Two-sided bounds on the ionization energies of HSNa

HSNa lies in the yz plane, with z pointing from S to Na and H on the +y side. It has S–H = 1.36 Å, S–Na = 2.48 Å and ∠HSNa = 93°. Ĥ is the Coulomb Hamiltonian of 8 electrons (20 more are frozen) in 7 orbitals: 9a′² 10a′² 11a′² 3a″² of Hartree–Fock (RHF) in cc-pVDZ, and the span of their 3 most occupied MP2 natural virtuals. Its rounded integrals define a finite-basis problem, not the continuum one. Energies are in eV, with totals counted from E(RHF) = −560.003 Eh. The Fock levels are 9a′ −22.66 (75% on S), 10a′ −11.85 (68% on S), 11a′ −8.08 (93% on S), 3a″ −7.63 (96% on S), 12a′ 12.00, 13a′ 14.34 and 4a″ 16.55. Percentages are uncertified weights of orbitals on atoms and, below, of vectors in excitations i → a of the RHF determinant (only the largest are listed).

ψ is the lowest of 260 ¹A′ states (in Cs). Bound the vertical ionization energies I₁ ≤ I₂ ≤ …, counted within each symmetry, to ²A″ and ²A′ states of HSNa⁺ in the same orbitals, with trial spaces of up to n + 1 holes and n particles (1h, 2h1p, …) and sharp floors under higher levels. Bounds are rounded outwards. Widths are taken from the printed bounds; other table entries, intermediate steps and diagnostics use unrounded values.

As exceptions, the intervals for I + ε and comparisons between bounds come from the printed numbers. In the tables, the Ritz value θ₁ is an upper bound, and so is rounded up.

A converged Temple bound fixes ψ's energy at −1.1767. Counted from there, Ritz values θ_j are upper bounds on I_j. Let W be the Gram matrix of their residuals, with W₁₁ = σ₁². Let β_m be level m + 1, rounded down after an untimed diagonalization and proved by a Cholesky factorization, so that I_(m+1) ≥ β_m. If θ_m < β_m, the eigenvalues of the m×m matrix θ_j δ_jk − W_jk/√((β_m − θ_j)(β_m − θ_k)) are lower bounds on I₁ to I_m (Lehmann; Temple for m = 1).

²A″ has 380 states, beginning with 95% 3a″ hole, 89% 11a′ 3a″ → 12a′, 90% 11a′ 3a″ → 12a′ and 88% 10a′ 3a″ → 12a′, and β₁ = 17.96, β₂ = 18.38 and β₃ = 19.80. The bare 3a″ hole has θ = 7.632 + 1.177, and 37% of its variance is from 2h1p terms; its largest part is 17% 10a′² 3a″ → 12a′². At 4h3p, θ₁ = 7.172, θ₂ = 17.978, W₁₁ = 0.5693, W₂₂ = 0.5769 and |W₁₂| = 0.04903. Temple gives I₁ ≥ 7.172 − 0.5693/(17.96 − 7.172) ≈ 7.11. For m = 2 the diagonal is 7.172 − 0.5693/11.208 = 7.12 and 17.978 − 0.5769/0.402 = 16.54, and the coupling 0.04903/√(11.208×0.402) = 0.0231, so I₁ ≥ 7.12 and I₂ ≥ 16.54.
space | size | ms | θ₁ | σ₁ | I₁ ≥ (m = 1) | I₁ ≥ (m = 2) | I₁ ≥ (m = 3) | I₂ without β₁
1h | 1 | 0.8 | 8.81 | 7.47 | 2.71 | – | – | –
2h1p | 23 | 1 | 7.96 | 5.47 | 4.96 | – | −118 | [−62.66, 19.41]
3h2p | 117 | 2 | 7.22 | 1.81 | 6.91 | −8.36 | 6.95 | [13.24, 18.12]
4h3p | 263 | 7 | 7.172 | 0.754 | 7.119 | 7.121 | 7.126 | [17.65, 17.98]
5h4p | 357 | 12 | 7.1644 | 0.172 | 7.1615 | 7.1616 | 7.1619 | [17.9624, 17.9681]
6h5p | 379 | 13 | 7.1640 | 0.0209 | 7.1639 | 7.1639 | 7.1639 | [17.9679, 17.9680]
At 3h2p, m = 2 is 50 times looser than Temple.

²A′ has 404 states, beginning with 94% 11a′ hole, 94% 10a′ hole, 78% 3a″² → 12a′ and 66% 11a′² → 12a′, and β₁ = 11.36, β₂ = 17.76 and β₃ = 18.49. The bare 11a′ hole has θ = 8.080 + 1.177, and 40% of its variance is from 2h1p terms; its largest part is 17% 10a′² 11a′ → 12a′². At 3h2p, Temple gives I₁ ≥ 7.669 − 1.746²/(11.36 − 7.669) ≈ 6.84.
space | size | ms | θ₁ | σ₁ | I₁ ≥ (m = 1) | I₁ ≥ (m = 2) | I₁ ≥ (m = 3) | I₂ without β₁
1h | 3 | 1 | 9.26 | 7.35 | −16.45 | 1.16 | – | [3.13, 13.03]
2h1p | 29 | 1 | 8.34 | 5.22 | −0.69 | 5.29 | – | [7.50, 12.04]
3h2p | 127 | 3 | 7.67 | 1.75 | 6.84 | 7.36 | 0.79 | [10.90, 11.42]
4h3p | 277 | 8 | 7.626 | 0.713 | 7.489 | 7.575 | 7.578 | [11.297, 11.370]
5h4p | 375 | 14 | 7.6190 | 0.172 | 7.6109 | 7.6160 | 7.6162 | [11.3585, 11.3630]
6h5p | 401 | 16 | 7.6187 | 0.0269 | 7.6184 | 7.6185 | 7.6185 | [11.3625, 11.3627]
At 1h, m = 2 is 3.2 times as tight as Temple. At 3h2p, m = 3 is 8.3 times looser than Temple.

The best bounds, including those from β, compare with Koopmans' theorem (ε is the Fock level, as rounded) as follows, for the distinct tabulated levels enclosed to within 2 eV:
state | largest part | I | width/I | Koopmans' −ε | I + ε
1 ²A″ | 95% 3a″ hole | [7.1639, 7.1640] | 0.0014% | 7.63 | [−0.4661, −0.4660]
1 ²A′ | 94% 11a′ hole | [7.6185, 7.6187] | 0.0026% | 8.08 | [−0.4615, −0.4613]
2 ²A′ | 94% 10a′ hole | [11.3625, 11.3627] | 0.0018% | 11.85 | [−0.4875, −0.4873]
2 ²A″ | 89% 11a′ 3a″ → 12a′ | [17.9679, 17.9680] | 0.00056% | – | –